The transverse-field Ising model on a polyhedron of 8 triangles and 4 quadrilaterals, at Γ = 0.5

With Pauli matrices on 10 sites, H = C − Γ Σ Xᵢ and C = Σ J ZᵢZⱼ over 20 bonds:
J = 1 on the path 1–2–…–10, 1–4, 1–10, 2–7, 2–9, 3–6, 4–6, 4–10, 5–8, 5–10, 6–8, 8–10
Bound the lowest energy E₀.

Bounds are rounded outwards (lower ones down, upper ones up), and the values g(b) are rounded down before they are summed. Errors come from the printed bounds.

C is least, −12, in 2 configurations, such as {1,3,5,7,9} down, which frustrates 4–6, 4–10, 6–8, 8–10. So −12 − 10×0.5 = −17 ≤ E₀ ≤ −12. Give each site half of its bonds' energy, of size at most ½Σ|J|. Xᵢ anticommutes with that, so E₀ ≥ −4×√(0.5² + 1.5²) − 2×√(0.5² + 2²) − 4×√(0.5² + 2.5²) ≥ −20.646. That ignores frustration. Sharing out only 0.2C, and bounding the rest by C's minimum, E₀ ≥ −0.8×12 − 4×√(0.5² + 0.3²) − 2×√(0.5² + 0.4²) − 4×√(0.5² + 0.5²) ≥ −16.042.

No off-diagonal element is positive, so E₀ ≥ min Hψ/ψ over configurations, for any ψ > 0 (Barta). Take ψ = r^(C/2) with r = 0.634. If flipping site i raises C by 2bᵢ, then Hψ/ψ = Σ g(bᵢ) with g(b) = −b/2 − 0.5×0.634ᵇ, which is at least −2.552 at b = 5, −2.081 at 4, −1.628 at 3, −1.201 at 2, −0.817 at 1, −0.5 at 0, −0.289 at −1, −0.244 at −2, −0.463 at −3, −1.095 at −4, −2.382 at −5. The worst configuration at each value of C:
C | configurations | down spins of the worst | Hψ/ψ
−12 | 2 | {1,3,5,7,9} | 2g(4) + 4g(3) + 4g(1) ≥ −13.942
−10 | 8 | {2,4,6,8} | g(4) + 4g(3) + g(2) + 3g(1) + g(−1) ≥ −12.534
−8 | 24 | {2,4,8} | 2g(5) + g(4) + 4g(1) + g(0) + 2g(−1) ≥ −11.531
−6 | 80 | {1,3,5,7} | g(4) + 3g(3) + g(2) + 2g(1) + 2g(−1) + g(−3) ≥ −10.841
−4 | 164 | {1,3,7,9} | g(4) + 4g(3) + 4g(−1) + g(−4) ≥ −10.844
−2 | 184 | {4,6,8} | 2g(3) + g(2) + 3g(1) + 3g(−1) + g(−4) ≥ −8.87
0 | 160 | {1,3,5} | g(4) + 2g(3) + g(1) + g(0) + 2g(−1) + 3g(−3) ≥ −8.621
2 | 160 | {2,4} | g(5) + g(4) + 2g(1) + 2g(−1) + g(−2) + 2g(−3) + g(−5) ≥ −10.397
4 | 116 | {1,2,4} | g(3) + g(2) + g(1) + 4g(−1) + g(−2) + g(−3) + g(−5) ≥ −7.891
6 | 56 | {1,3,4} | 3g(1) + g(0) + 2g(−1) + g(−2) + 2g(−3) + g(−5) ≥ −7.081
8 | 40 | {1,3} | 2g(3) + g(0) + g(−1) + 4g(−3) + g(−4) + g(−5) ≥ −9.374
10 | 16 | {1,2} | g(2) + g(1) + 3g(−1) + 2g(−3) + g(−4) + 2g(−5) ≥ −9.67
12 | 4 | {2} | g(4) + 4g(−1) + g(−4) + 4g(−5) ≥ −13.86
14 | 8 | {1} | g(3) + g(−2) + 5g(−3) + g(−4) + 2g(−5) ≥ −10.046
20 | 2 | {} | 4g(−3) + 2g(−4) + 4g(−5) ≥ −13.57
So Barta's bound is E₀ ≥ −13.942.

The eigenvector certifies −12.70600 ≤ E₀ ≤ −12.70599. It has mean X ≈ 0.28, and weight ≈ 0.78 on the 2 minima of C. Optimized Barta and Rayleigh bounds, with sizes counted after symmetry, and errors from that upper end relative to the 0.70599 that it gains below −12:
  log ψ ∝ C (1 parameter): −13.937 (174%) and −12.476 (33%)
  a weight per bond (4 parameters): −13.097 (55%) and −12.604 (14%)
  + ZᵢZⱼ at distance 2 (10 parameters): −12.752 (6.5%) and −12.682 (3.4%)
  + all ZᵢZⱼ (11 parameters): −12.749 (6.1%) and −12.683 (3.3%)
  + any function of each bᵢ (19 parameters, 0.1 s): −12.7121 (0.87%) and −12.7011 (0.69%)
Minimizing ⟨H⟩ subject only to ⟨O†O⟩ ≥ 0 needs no enumeration. It gives −13.229 (74%; 37 moments) with O spanned by 1 and single Paulis, −12.937 (33%; 80 moments) with bond ZZ too and −12.7098 (0.54%; 491 moments, 0.8 s) with all bond strings.

The two simple lower bounds at other fields, each retuned, with wC shared out among the sites and the rest bounded by C's minimum:
Γ | w | anticommutation ≥ | r | Barta ≥ | E₀ ≤
0.25 | 0.1 | −14.03 | 0.55 | −12.77 | −12.18
1 | 0.35 | −20.08 | 0.7282 | −17.02 | −14.69
3 | 1 | −36.25 | 0.8667 | −33.61 | −31.47
10 | 1 | −102.08 | 0.9532 | −101.29 | −100.47